A one-dimensional mixture of two Bose gases with contact repulsion

Spinless particles fill an infinite line, with ħ = 1, total density 1 and pair potentials λc δ(x − x′). We bound the ground-state energy per particle, E, at λ = 0.05, 0.1, 0.5 and 5.

Species | Density | Mass | c with A | c with B
A (boson) | 0.3 | 1 | 2 | 2
B (boson) | 0.7 | 1.25 | 2 | 5

Bounds on E and e(γ) are rounded outwards (lower ones down, upper ones up). Gaps come from the printed numbers.

A Lieb–Liniger gas of density n, inverse mass μ and coupling g has the energy density μn³e(γ)/2, with γ = g/(μn). Here e rises from γ at weak coupling to π²/3, and is enclosed from its integral equation, at the unrounded γ. The lowest state of any symmetry is bosonic, so this is a lower bound for any set of species that share μ and g. Split H into such pieces, where the μ's of those that hold a species add to at most its 1/mass, and the g's of those that hold a pair to at most its λc. The pieces' energies add to a lower bound.

λ | Piece | n | μ | g | γ | e(γ) ≥ | Energy
0.05 | AB | 1 | 0.41 | 0.1 | 0.244 | 0.1966 | 0.040303
0.05 | B | 0.7 | 0.39 | 0.15 | 0.549 | 0.3959 | 0.026480
So E ≥ 0.06678.
0.1 | AB | 1 | 0.41 | 0.2 | 0.488 | 0.35846 | 0.07348
0.1 | B | 0.7 | 0.39 | 0.3 | 1.10 | 0.68663 | 0.04593
So E ≥ 0.1194.
0.5 | AB | 1 | 0.46 | 1 | 2.17 | 1.109 | 0.2551
0.5 | B | 0.7 | 0.34 | 1.5 | 6.30 | 1.958 | 0.1142
So E ≥ 0.369.
5 | AB | 1 | 0.8 | 9.96 | 12.5 | 2.458 | 0.9832
5 | A | 0.3 | 0.2 | 0.04 | 0.667 | 0.4640 | 0.0013
So E ≥ 0.984. Unused coupling: AB 0.04, BB 15.04.

From above, a group of species shares one Lieb–Liniger wavefunction, with μ averaged over its particles and g over its pairs. Groups that overlap are independent, and add the mean field λc n n′ for each two of their species. Separate domains divide the line; n is then the density inside one, and its energy is weighted by its share.

λ | Group | Domain (share) | n | μ | g | γ | e(γ) ≤ | Energy
0.05 | A | 1 (1) | 0.3 | 1 | 0.1 | 0.333 | 0.25883 | 0.003494
0.05 | B | 1 (1) | 0.7 | 0.8 | 0.25 | 0.446 | 0.33266 | 0.045641
Mean field adds 0.021000, so E ≤ 0.07014.
0.1 | A | 1 (1) | 0.3 | 1 | 0.2 | 0.667 | 0.4641 | 0.00627
0.1 | B | 1 (1) | 0.7 | 0.8 | 0.5 | 0.893 | 0.5856 | 0.08034
Mean field adds 0.04200, so E ≤ 0.1287.
0.5 | AB | 1 (1) | 1 | 0.86 | 1.735 | 2.02 | 1.057 | 0.4545
So E ≤ 0.455.
5 | A | 1 (0.29) | 30/29 | 1 | 10 | 9.67 | 2.287 | 0.3671
5 | B | 2 (0.71) | 70/71 | 0.8 | 25 | 31.7 | 2.913 | 0.7928
So E ≤ 1.160.

Method | λ = 0.05 | λ = 0.1 | λ = 0.5 | λ = 5
E ≥, pieces of one species (0.02 s per λ) | 0.04913 | 0.0866 | 0.249 | 0.453
E ≥, pieces of up to two species (0.02 s) | 0.06678 | 0.1194 | 0.369 | 0.984
E ≤, all independent | 0.07014 | 0.1287 | 0.460 | 2.554
E ≤, one group | 0.07135 | 0.1313 | 0.455 | 1.174
E ≤, all apart | 0.07883 | 0.1431 | 0.471 | 1.160
E ≤, best grouping | 0.07014 | 0.1287 | 0.455 | 1.160
best gap/upper bound | 4.8% | 7.2% | 19% | 15%